Is there a complete gap above band 1 of a square lattice with plane group p4?

An atom in the infinite continuum has H = −∇² + V with

V = 3 (cos 2x + cos 2y) − 4 [cos(2x − y) + cos(x + 2y)].

Lengths are in units of a/2π and energies of (2πħ/a)²/2m, for a square of side a. Reciprocal vectors G = (h, j) have integer entries, and |G|² = h² + j². Bound Δ = min E₂(k) − max E₁(k), over the whole Brillouin zone of the primitive cell.

Bounds are rounded outwards (lower ones down, upper ones up), and squared distances are rounded up. Percentages and bounds on Δ come from the printed numbers, unless marked “before rounding” or “by slope”.

Term by term V ≥ −(3×2 + 4×2) = −14, and subdividing the cell proves V ≥ v = −10.7. Treated as separate oscillators (uncertified), the wells give no gap above band 1, to the digits shown.

well at (in units of π) | per primitive cell | V | curvatures κ | quanta √(2κ) | lowest level
(0.44, 0.70) | 4 | −10.6 | 21.0, 28.4 | 6.48, 7.54 | −3.6
(0, 0) | 1 | −2.0 | 8.00, 8.00 | 4.00, 4.00 | 2.0

Symmetry and time reversal leave 1/4 of the zone, a triangle with corners Γ = (0, 0), M = (1/2, 1/2) and M′ = (1/2, −1/2), where |k|² ≤ 1/2. Plane waves up to a cutoff give upper bounds. On the rest H(k) ≥ d(G) = (|G| − |k|max)² − 10.7. If every d exceeds −4.2, subtracting Σ V|G⟩⟨G|V/(d + 4.2) over them (Schur) gives a lower matrix, whose levels below −4.2 are lower bounds at every k. Where a coarse search puts the edges, the two matrices give:

G² up to | waves | least d | E₁ at M | E₂ at X = (1/2, 0)
2 | 9 | (√4 − 0.707)² − 10.7 ≈ −9.0 | ≤ −2.0016, no lower bound | ≤ −1.5381, no lower bound
5 | 21 | (√8 − 0.707)² − 10.7 ≈ −6.2 | ≤ −3.4468, no lower bound | ≤ −3.0226, no lower bound
13 | 45 | (√16 − 0.707)² − 10.7 ≈ 0.1 | [−5.0569, −4.1634] | [−4.8979, −4.1004]
29 | 97 | (√32 − 0.707)² − 10.7 ≈ 13.8 | [−4.3457, −4.3323] | [−4.2802, −4.2697]
53 | 177 | (√58 − 0.707)² − 10.7 ≈ 37.0 | [−4.340547, −4.340460] | [−4.275974, −4.275921]
90 | 293 | (√97 − 0.707)² − 10.7 ≈ 72.9 | [−4.3405296, −4.3405295] | [−4.2759605, −4.2759603]

With 293 waves, the symmetry points and corners show that Δ ≤ −4.2759 + 4.3406 = 0.0647:

k | levels for V = 0 | E₁ | E₂
Γ | 0, 1 (×4) | [−4.3593, −4.3592] | [−4.2639, −4.2638]
X = (1/2, 0) | 1/4 (×2) | [−4.3497, −4.3496] | [−4.2760, −4.2759]
M | 1/2 (×4) | [−4.3406, −4.3405] | [−4.2726, −4.2725]

In between, use that H(k) − |k|² is affine in k. Cut the domain into six cells and freeze the lowest state of each centre. Its energy is at least E₁ and convex in k, so the corners prove E₁ ≤ −4.2783:

corners | top Ritz value there
Γ, (1/4, 1/4), (1/2, 0) | −4.2932, −4.3242, −4.2783
Γ, (1/2, 0), (1/4, −1/4) | −4.2932, −4.2783, −4.3242
(1/4, −1/4), (1/2, −1/4), M′ | −4.3139, −4.3307, −4.3032
(1/4, −1/4), (1/2, 0), (1/2, −1/4) | −4.3144, −4.3160, −4.3310
(1/4, 1/4), (1/2, 1/4), (1/2, 0) | −4.3144, −4.3310, −4.3160
(1/4, 1/4), M, (1/2, 1/4) | −4.3139, −4.3032, −4.3307

For E₂, cut the domain afresh, and in each cell add to the lower matrix a large multiple of the projector on the centre's lowest state. That has rank one, so the least eigenvalue μ is still at most E₂. For any point c, μ − |k − c|² is concave in k, so its least value at the corners bounds the whole cell. With rounded entries this gives E₂ ≥ −4.3452:

corners | μ there | c | squared distance to c | least difference
Γ, (1/4, 1/4), (1/2, 0) | −4.2721, −4.2713, −4.2880 | (0.27, 0) | 0.0729, 0.0629, 0.0529 | −4.3450
Γ, (1/2, 0), (1/4, −1/4) | −4.2723, −4.2881, −4.2716 | (0.27, 0) | 0.0729, 0.0529, 0.0629 | −4.3452
(1/4, −1/4), (1/2, −1/4), M′ | −4.2747, −4.2763, −4.2797 | (0.38, −0.38) | 0.0338, 0.0313, 0.0288 | −4.3085
(1/4, −1/4), (1/2, 0), (1/2, −1/4) | −4.2745, −4.2782, −4.2761 | (0.38, −0.12) | 0.0338, 0.0288, 0.0313 | −4.3083
(1/4, 1/4), (1/2, 1/4), (1/2, 0) | −4.2748, −4.2762, −4.2778 | (0.38, 0.12) | 0.0338, 0.0313, 0.0288 | −4.3086
(1/4, 1/4), M, (1/2, 1/4) | −4.2748, −4.2799, −4.2762 | (0.38, 0.38) | 0.0338, 0.0288, 0.0313 | −4.3087

Conversely, E₁ ≥ −4.34052960 at M and E₂ ≤ −4.27596038 at X = (1/2, 0), so Δ ≤ 0.06456922. The slack is the distance to that, as a share of its size. Now bisect the worst cell repeatedly, each half keeping its parent's bound if that is better. Here the corner values and distances aren't rounded. For comparison, the last column uses only that √(E + 10.7) has slope at most 1 in k, with at least as many cells.

cells | max E₁ ≤ | min E₂ ≥ | Δ ≥ | slack | time | Δ ≥, by slope
1 + 1 | −4.0698 | −4.5538 | −0.4840 | 850% | 68 ms | −5.2486
6 + 6 | −4.2783 | −4.3429 | −0.0646 | 200% | 0.5 s | −2.5795
24 + 24 | −4.3310 | −4.2904 | 0.0406 | 37% | 1.8 s | −1.2532
100 + 100 | −4.3403 | −4.2770 | 0.0633 | 2.0% | 7.2 s | −0.5863
400 + 400 | −4.34052950 | −4.27596112 | 0.06456838 | 0.0013% | 29 s | −0.2539

So 0.06456838 ≤ Δ ≤ 0.06456922, and the gap is complete. Before rounding, the cutoff's uncertainty in the two levels behind the upper bound makes up 18% of this interval. Discarding the cells whose bounds rule them out puts the maximum within 0.0021 of M and the minimum within 0.015 of X = (1/2, 0), up to symmetry, so the gap is indirect.

The same proof at other depths gives:

V scaled by | max E₁ | min E₂ | Δ
0.25 | [−0.0405, −0.0403] | [−0.0870, −0.0868] | [−0.0467, −0.0463]
0.5 | [−1.2057, −1.2056] | [−1.1261, −1.1260] | [0.0795, 0.0797]
0.75 | [−2.6787, −2.6785] | [−2.5941, −2.5939] | [0.0844, 0.0848]
1 | [−4.34052960, −4.34052950] | [−4.27596112, −4.27596038] | [0.06456838, 0.06456922]

The gap opens between 0.25 and 0.5 times this depth.